A vacancy with 12 nuclei, in a field

An electron spin 1/2 has H = 500 Sᶻ + Σ A S·I (model values, MHz) with 3 × ¹⁴N (I = 1, A = 60), 3 × ¹¹B (I = 3/2, A = 24) and 6 × ¹¹B (I = 3/2, A = 20). Bound the lowest energy E at M = Sᶻ + Σ Iᶻ = −12, 0 and 12.

Bounds are rounded outwards (lower ones down, upper ones up), and the pieces' minima and the coefficients in Hψ/ψ are rounded down. Gains and percentages come from the printed bounds.

A star of bonds has no sign problem, so by Perron–Frobenius each group's total spin K is maximal in the lowest state, K = (3, 9/2, 9). Give each a piece A S·K + βSᶻ − μm, with m = Sᶻ + Kᶻ. These sum to H − μM if Σβ = 500 + 2μ, and then E ≥ μM + the sum of their minima. Their lower Breit–Rabi levels are −A/4 − μm − ½√(A²(K+½)² + 2Aβm + β²), or AK/2 ± β/2 − μm in the stretched states m = ±(K+½). With μ = 0, β = (294, 120, 86) gives E ≥ −248.847 − 119.842 − 139.849 = −508.538 at every M.

Barta's bound is E ≥ min Hψ/ψ for any ψ > 0, with the off-diagonal elements made negative. View a group as 2K qubits with n up, and take ψ = Π zⁿ. To the diagonal energy, flip-flops add −Σ|A|z(2K − n)/2 with the electron up, and −Σ|A|n/(2z) with it down.

M = −12. The basis state Sᶻ = −1/2, Kᶻ = (2, −9/2, −9) gives E ≤ −(500 + 60×2 − 24×9/2 − 20×9)/2 = −166. With μ = −18.5 the minima are:
  A = 60, β = 131, at m = −3/2: −15 − 27.75 − ½√(210² − 23580 + 131²) ≥ −139.808
  A = 24, β = 129, at m = −4: −6 − 74 − ½√(120² − 24768 + 129²) ≥ −119.602
  A = 20, β = 203, at m = −15/2: −5 − 138.75 − ½√(190² − 60900 + 203²) ≥ −207.799
So E ≥ −139.808 − 119.602 − 207.799 + 222 = −245.209. With z = (1.44, 0.309, 0.245), Hψ/ψ is at least:
  electron up, Σn = 4: −320.672 + 73.2n₁ + 15.708n₂ + 12.45n₃, least at (0, 0, 4): −270.872
  electron down, Σn = 5: −16 − 50.834n₁ − 50.835n₂ − 50.817n₃, least at (0, 5, 0): −270.175
So E ≥ −270.872 by Barta. Diagonalizing 36 states certifies [−221.886, −221.885], with ⟨Kᶻ⟩ ≈ (−0.09, −3.69, −7.94).

M = 0. The basis state Sᶻ = −1/2, Kᶻ = (3, 9/2, −7) gives E ≤ −(500 + 60×3 + 24×9/2 − 20×7)/2 = −324. With μ = −9.6 the minima are:
  A = 60, β = 85.8, at m = 3/2: −15 + 14.4 − ½√(210² + 15444 + 85.8²) ≥ −129.931
  A = 24, β = 140, at m = 0: −6 − ½√(120² + 140²) ≥ −98.196
  A = 20, β = 255, at m = −5/2: −5 − 24 − ½√(190² − 25500 + 255²) ≥ −166.500
So E ≥ −129.931 − 98.196 − 166.500 = −394.627. With z = (2.1, 2.1, 2.1), Hψ/ψ is at least:
  electron up, Σn = 16: −966.8 + 93n₁ + 37.2n₂ + 31n₃, least at (0, 0, 16): −470.8
  electron down, Σn = 17: −16 − 44.286n₁ − 17.715n₂ − 14.762n₃, least at (6, 9, 2): −470.675
So E ≥ −470.8 by Barta. Diagonalizing 140 states certifies [−372.342, −372.341], with ⟨Kᶻ⟩ ≈ (2.00, 0.30, −1.90).

M = 12. The basis state Sᶻ = −1/2, Kᶻ = (3, 9/2, 5) gives E ≤ −(500 + 60×3 + 24×9/2 + 20×5)/2 = −444. With μ = −6 the minima are:
  A = 60, β = 164, at m = 5/2: −15 + 15 − ½√(210² + 49200 + 164²) ≥ −173.347
  A = 24, β = 103, at m = 4: −6 + 24 − ½√(120² + 19776 + 103²) ≥ −87.813
  A = 20, β = 221, at m = 11/2: −5 + 33 − ½√(190² + 48620 + 221²) ≥ −154.730
So E ≥ −173.347 − 87.813 − 154.730 − 72 = −487.89. With z = (5.502, 15.26, 18.51), Hψ/ψ is at least:
  electron up, Σn = 28: −5954.24 + 195.06n₁ + 195.12n₂ + 195.1n₃, least at (6, 4, 18): −491.6
  electron down, Σn = 29: −16 − 35.453n₁ − 12.787n₂ − 10.541n₃, least at (6, 9, 14): −491.375
So E ≥ −491.6 by Barta. Diagonalizing 36 states certifies [−466.475, −466.474], with ⟨Kᶻ⟩ ≈ (2.79, 3.60, 6.08).

Each bound's distance from the upper end of E's enclosure, relative to that end's gain below the basis state. The last two bounds optimize a log ψ that is quadratic in the n's:
M | gain | pieces | Barta | quadratic, lower | quadratic, upper
−12 | 55.885 | 42% | 88% | −222.95 (1.9%) | −221.869 (0.029%)
0 | 48.341 | 46% | 204% | −377.72 (11%) | −372.278 (0.13%)
12 | 22.474 | 95.3% | 112% | −469.60 (14%) | −466.433 (0.18%)